The ground-state spin of Fe₈ as a sulfide-bridged doubly bridged double cubane

Sites 1, 2, 7, 8 are Fe³⁺ (s = 5/2); sites 3, 4, 5, 6 are Fe²⁺ (s = 2). H = Σ J Sᵢ·Sⱼ over 14 bonds (model values, cm⁻¹):
J = 300 on 1–2, 7–8
J = 100 on 1–3, 1–4, 2–3, 2–4, 5–7, 5–8, 6–7, 6–8
J = 50 on 3–4, 3–6, 4–5, 5–6
Without diagonalizing, which total spin from 0 to 18 has the least energy E(S)? M is the total Sᶻ.

Bounds are rounded outwards (lower ones down, upper ones up). Differences and the percentage come from the printed bounds.

Lieb–Mattis fails on the loop 1–2–3–1, with its 3 antiferromagnetic bonds. A best collinear state turns 2, 3, 5, 7 down and frustrates 1–4, 2–3, 5–7, 6–8, for an energy −8550 + 2×2000 = −4550 and |M| = 0.

S(A) sums the spins on the sites A, and a ⊗ b → c gives the sizes of two spins and of their sum. In a coupled state Sᵢ acts as gᵢS(A) (projection theorem), with g = 1 at first. Joining A to B adds the energy K times the product S(A)·S(B), where K = Σ J gᵢgⱼ over the bonds between them:
  Align S(3,5) to 4: g = 1/2.
  Align S(4,6) to 4: g = 1/2.
  S₇ with S₈, 5/2 ⊗ 5/2 → 0: product (0 − 8.75 − 8.75)/2 = −8.75, K = 300, energy −2625.
  S(3,5) with S(4,6), 4 ⊗ 4 → 0: product (0 − 20 − 20)/2 = −20, K = 4×50×(1/2)×(1/2) = 50, energy −1000.
  S₁ with S₂, 5/2 ⊗ 5/2 → 0: product (0 − 8.75 − 8.75)/2 = −8.75, K = 300, energy −2625.
So min E ≤ −2×2625 − 1000 = −6250, with S = 0. DMRG finds nothing lower, which leaves E(0) ≤ −6250. Any sector with a lower bound above that is out.

Split H − 400M into solvable pieces, whose minima add up to a lower bound. M′ is a piece's own M:
  150 S₁·S₂ − 50M′ is least at 5/2 ⊗ 5/2 → 0: 150×(−8.75) − 50×0 = −1312.5; likewise S₇·S₈
  50 S₃·S₆ − 150M′ is least at 2 ⊗ 2 → 2: 50×(−3) − 150×2 = −450; likewise S₄·S₅
  25 S(1,2,3)² − 100M′ is least at spin 1: 25×2 − 100×1 = −50; likewise S(1,2,4)², S(5,7,8)² and S(6,7,8)²
  25 S(1,2,3,4)² − 150M′ is least at spin 2: 25×6 − 150×2 = −150; likewise S(5,6,7,8)²
Bonds in several pieces get their full J: 150 + 3×50 = 300 on 1–2; 2×50 = 100 on 1–3 (and bonds equivalent by symmetry). The pieces' fields total 150 + 2×100 + 50 = 400 on 1, 2, 7, 8; 2×150 + 100 = 400 on 3, 4, 5, 6. Subtract the squares' s(s+1) terms, 3825. The sum is −2×1312.5 − 2×450 − 4×50 − 2×150 − 3825 = −7850, so at M = S, E(S) ≥ −7850 + 400S. That reaches −6250 at S = 4, and excludes S ≥ 5.

A moment bound minimizes ⟨H⟩ requiring only ⟨O†O⟩ ≥ 0 for spin polynomials O of a given degree (at degree 3, scalars and vectors on connected sites), and that S² acts as S(S+1) in the moments used. Optimality adds two facts about a sector's lowest state: ⟨[H, Sᵢ·Sⱼ×Sₖ]⟩ = 0, and ⟨[O, [H, O]]⟩ ≥ 0 for O = Σ c Sᵢ·Sⱼ. Certified bounds on E(S) (costs are for S = 0), with a dash where one wasn't run:
S | multiplets | degree 1 (7 moments, <0.1 s) ≥ | degree 2 (67, <0.1 s) ≥ | + optimality (67, 0.3 s) ≥ | + degree 3 (278, 1 s) ≥ | trial ≤
0 | 1650 | −6450.1 | −6250.1 | −6250.1 | −6250.1 | −6250.0
1 | 4735 | −6400.1 | −6200.1 | −6200.1 | −6200.1 | −6199.9
2 | 7221 | −6300.1 | −6100.1 | – | – | –
3 | 8844 | −6150.1 | – | – | – | –
4 | 9500 | −5950.1 | – | – | – | –
The spins not listed are already excluded.

Degree 1 removes S = 3 and 4; degree 2 removes S = 1 and 2. E(0) is enclosed to 0.1 cm⁻¹ (0.0016% of 6250). So the ground state has S = 0, as the collinear state suggests. The lowest level of another spin lies between −6200.1 + 6250 = 49.9 and −6199.9 + 6250.1 = 50.2 cm⁻¹ higher.

Uncertified, symmetrized ⟨Sᵢ·Sⱼ⟩ at S = 0 in the last relaxation (trial state in brackets), for one bond of each symmetry class: −8.75 (−8.75) on 1–2, 0.00 (0.00) on 1–3, −5.00 (−5.00) on 3–4, −5.00 (−5.00) on 3–6.